Rydberg blockade on a 29-site patch of the kagome lattice, at detuning Δ = 4

29 atoms sit on a triangular grid of spacing 1 (dots are empty):
   .   1   .   2   .   .   .
 .   3   4   5   6   7   .
   .   .   8   .   9   .  10
 .  11  12  13  14  15  16
   .   .   .  17   .  18   .
 .   .  19  20  21  22   .
   .   .  23   .  24   .   .
25  26  27  28   .   .   .
   .  29   .   .   .   .   .
A radius of 2.3 blockades 126 pairs. No such pair may be doubly excited. In units of half the Rabi frequency, H = −Σ σˣᵢ − Δk on the allowed configurations, where k counts excited atoms and Δ = 4. Bound the lowest energy E₀.

Bounds, including those on Hψ/ψ, ⟨k⟩ and the cliques' levels, are rounded outwards (lower ones down, upper ones up). Widths come from the printed bounds.

Keeping the blockade only inside the cliques {1,2}, {3,4,11,12}, {5,6,8,9,13,14}, {7,10,15,16}, {17,18,21,22,24}, {19,20,23,27,28}, {25,26,29} enlarges the space, which can only lower the energy. Each clique is then a superatom whose drive grows as √size, with lowest level −(4 + √(16 + 4×6))/2 > −5.163, −(4 + √(16 + 4×5))/2 = −5, −(4 + √(16 + 4×4))/2 > −4.829, −(4 + √(16 + 4×3))/2 > −4.646 and −(4 + √(16 + 4×2))/2 > −4.45, so E₀ ≥ −5.163 − 2×5 − 2×4.829 − 4.646 − 4.45 = −33.917.

Off-diagonal elements are ≤ 0, so E₀ ≥ min Hψ/ψ for any ψ > 0 (Barta). The N(k) configurations with k excitations leave at most F(k) atoms free to be excited. Take ψ = 1.16ᵏ. Then Hψ/ψ (last column) is lowest for an excited set that leaves the most free:
k | N | such a set | its free atoms | F | −k/1.16 − 4k − 1.16F ≥
0 | 1 | {} | {1…29} | 29 | −33.64
1 | 29 | {25} | {1…24,28} | 25 | −33.87
2 | 280 | {1,11} | {6,7,9,10,14…18,20…29} | 19 | −31.77
3 | 1116 | {1,11,25} | {6,7,9,10,14…18,20…24,28} | 15 | −31.99
4 | 1826 | {1,6,10,11} | {17,20…29} | 11 | −32.21
5 | 1120 | {1,6,10,11,25} | {17,20…24,28} | 7 | −32.44
6 | 217 | {1,6,10,11,22,25} | {23,28} | 2 | −31.5
7 | 10 | {1,6,10,11,17,25,28} | {} | 0 | −34.04
So this ψ gives E₀ ≥ −34.04. From above, ψ = 11.2ᵏ weights the rows by N×125.44ᵏ, mostly k = 6 (14.7%) and k = 7 (84.7%). The unrounded weights give ⟨k⟩ ≥ 6.841, so E₀ ≤ −(4 + 2/11.2)⟨k⟩ ≤ −28.58.

Now let ψ be any function of k. Barta gives E₀ ≥ −32.37 if every ratio r(k) = ψ(k+1)/ψ(k) has F(k)r(k) ≤ 32.37 − 4k − k/r(k−1). Rounding each down:
  r(0) = 32.37/29 → 1.116
  r(1) = (32.37 − 4 − 1/1.116)/25 → 1.098
  r(2) = (32.37 − 8 − 2/1.098)/19 → 1.186
  r(3) = (32.37 − 12 − 3/1.186)/15 → 1.189
  r(4) = (32.37 − 16 − 4/1.189)/11 → 1.182
  r(5) = (32.37 − 20 − 5/1.182)/7 → 1.162
  r(6) = (32.37 − 24 − 6/1.162)/2 → 1.603
and finally 32.37 − 28 − 7/1.603 ≈ 0.0032 ≥ 0. This is a tridiagonal eigenproblem with squared off-diagonals (k+1)F(k) = 29, 50, 57, 60, 55, 42, 14. Rayleigh's upper bound replaces F(k) by its mean (k+1)N(k+1)/N(k), giving 29, 2²×280/29 ≈ 38.6, 3²×1116/280 ≈ 35.9, 4²×1826/1116 ≈ 26.2, 5²×1120/1826 ≈ 15.3, 6²×217/1120 ≈ 6.98, 7²×10/217 ≈ 2.26.

Barta's and Rayleigh's bounds, each optimized separately, with parameters counted after symmetry and widths relative to the 2.1403 that driving provably gains below −28:
  ψ(k), from the two tridiagonal eigenvalues (7 parameters): [−32.3671, −28.6185], 175%
  a factor per excited atom (29 parameters, 0.2 s): [−32.3199, −30.1138], 103%
  × a function of k (35 parameters, 0.3 s): [−31.0446, −30.1142], 43%
  × a factor per free atom (63 parameters, 3 s): [−30.2782, −30.1366], 6.6%
  eigenvector (all 4599 configurations): [−30.1404, −30.1403]

Eigenvectors also give E₀ ≥ −28.5162 at Δ = 3.75 and −31.7776 at 4.25. By concavity in Δ, the ground state's ⟨k⟩ lies between 4(30.1403 − 28.5162) = 6.4964 and 4(31.7776 − 30.1403) = 6.5492. So a measurement finds one of the 10 maximum independent sets with probability ≥ ⟨k⟩ − 6 ≥ 0.4964 (numerically 0.61).